Two protons and four neutrons in the 0f7/2 shell with a delta force: bounds on the lowest I = 3, T = 1 level

Two protons and four neutrons occupy one j = 7/2 orbit, a finite basis of 16 states, as in the simplest model of ⁴⁶Ti on a ⁴⁰Ca core. In MeV,
H = −2 n₀ − 1.05 n₁ − 0.48 n₂ − 0.49 n₃ − 0.23 n₄ − 0.47 n₅ − 0.12 n₆ − 0.82 n₇,
where n_J counts the pairs of angular momentum J = 0, …, 7 (isospin 1 for even J, 0 for odd). The pair energies are those of an attractive contact force, scaled and rounded. Bound E, the lowest of the eleven levels with total spin I = 3 and isospin T = 1.

Bounds are rounded outwards (lower ones down, upper ones up), and the certificate's collected terms down. Gaps and percentages come from the printed numbers.

⟨H⟩ depends only on the mean n_J ≥ 0, so minimizing it under any conditions that every state obeys bounds E from below. There are 6·5/2 = 15 pairs, so E ≥ 15·(−2) = −30. Written as a sum over pairs, T² fixes Y = n₀ + n₂ + n₄ + n₆ at T(T + 1)/2 + 3·6·4/8 = 10. Likewise I² fixes X = 2 n₁ + 6 n₂ + 12 n₃ + 20 n₄ + 30 n₅ + 42 n₆ + 56 n₇ at I(I + 1) + 6·4·j(j + 1) = 12 + 378 = 390. These sum rules give −19.18, at n₀ = 155/21, n₆ = 55/21 and n₇ = 5.

The square of the rank-k multipole operator (k = 2, …, 7) can't be negative. Recoupled into pairs, it is G_k = 6 + 2 Σ R_k(J) n_J ≥ 0, with R_k(J) = −8(−1)^J{7/2 7/2 J; 7/2 7/2 k} (a 6j symbol). The isovector one (k ≥ 1) is G′_k = 18 + 2 (Σ_(J even) − 3 Σ_(J odd)) R_k(J) n_J ≥ 0. The SO(5) quasi-spin Casimir gives n₀ = [(6 − v)(16 − v)/4 + t(t + 1) − 2]/8 at seniority v and reduced isospin t. State counting allows (v, t) = (4, 1), (4, 0) and (6, 1), with n₀ = 3/4, 1/2 and 0, so n₀ ≤ 3/4.

Of these 14 inequalities the minimum violates six. Each step imposes the violated one that raises the bound most. Only the closest runners-up are named, and bounds come from the unrounded minima.
1. Imposing n₀ ≤ 3/4 gives E ≥ −9.50, at n₀ = 3/4, n₂ = 557/72, n₆ = 109/72 and n₇ = 5. In its place, G₇ (which was −8.8) would give −14.52, G₅ (which was −9.2) would give −15.04 and G₃ (which was −9.3) would give −15.80.
2. G′₁ = 18 − (126 n₀ − 354 n₁ + 102 n₂ − 234 n₃ + 46 n₄ − 18 n₅ − 42 n₆ + 294 n₇)/63 is −18.3 there. Imposing G′₁ ≥ 0 gives E ≥ −9.09, at n₀ = 3/4, n₁ ≈ 1.34, n₂ = 275/48, n₆ = 169/48 and n₇ ≈ 3.66. In its place, G₇ (which was −2.7) would give −9.21.
Now all 14 hold. For a certificate, subtract the conditions with rounded multipliers, collect terms, and give all 15 pairs the lowest coefficient:
H ≥ H − 1.46 (3/4 − n₀) − 0.0226 G′₁ − 0.6994 (Y − 10) − 0.008565 (X − 390)
≥ 8.8325 − 1.1942 n₀ − 1.1942 n₁ − 1.1942 n₂ − 0.6768 n₃ − 1.0842 n₄ − 0.7335 n₅ − 1.1942 n₆ − 1.1942 n₇
≥ 8.8325 − 15·1.1942 ≥ −9.09.
Leaving out one group at a time, the linear program falls to −11.46 without seniority and to −9.21 without the G′_k, and can spare the even-rank G_k or the odd-rank G_k.

Trial states in this sector bound E from above. One of greatest G₂, with n_J ≈ 0.58, 0.78, 3.62, 0.76, 2.35, 1.07, 3.45, 2.39, gives E ≤ −7.50. The best I = 3, T = 1 vector in 135 determinants (60 ms), with n_J ≈ 0.70, 0.73, 3.43, 0.73, 2.43, 1.22, 3.43, 2.32, gives E ≤ −7.62. The best vector's excess of 1.47 MeV over −9.09 comes from the certificate's terms (multiplier times value in the unrounded state), led by 0.4607·1.22 for n₅ (38%), 0.5174·0.729 for n₃ (26%), 0.11·2.43 for n₄ (18%), 0.0226·7.92 for G′₁ (12%) and 1.46·0.0459 for (3/4 − n₀) (5%). The other 1% is rounding.

For O of the form a†a†a† (T1) or a†a†a (T2), the three-body terms of O†O + OO† ≥ 0 cancel, which leaves 37 matrix conditions on the n_J, of size ≤ 8. Step 2 violates 15, above all T2 at rank 1/2 and isospin 1/2. That one implies −98 n₀ − 83 n₁ + 6 n₂ + 130 n₃ + 130 n₄ − 2 n₅ − 69 n₆ + 52 n₇ ≥ 0, where step 2 has −203, and this cut alone gives −8.94. With all 37, a minimum (uncertified) has n_J ≈ 0.75, 1.25, 4.14, 0.58, 1.59, 0.05, 3.52, 3.12.
conditions | E ≥ | gap | time
sum rules | −19.18 | 820% | <1 ms
linear program | −9.09 | 104% | 1 ms
+ T1 | −8.82 | 85% | 20 ms
+ T2 | −8.46 | 60% | 60 ms
Gaps to the upper bound are shares of the 1.41 MeV of binding below −6.21, the mean energy of all T = 1 states. So −8.46 ≤ E ≤ −7.62 MeV, with the lower bound from the T2 row, whose own certificate isn't printed.

For 6 nucleons and I = 3, each isospin has its own value of Y, and so its own two lower bounds and upper bound:
T | levels | linear program | + T1, T2 | E ≤
0 | 12 | −11.13 | −10.42 | −9.25
1 | 11 | −9.09 | −8.46 | −7.62
2 | 5 | −7.87 | −7.54 | −6.63
This proves that T = 0 lies lowest, by at least 0.79 MeV.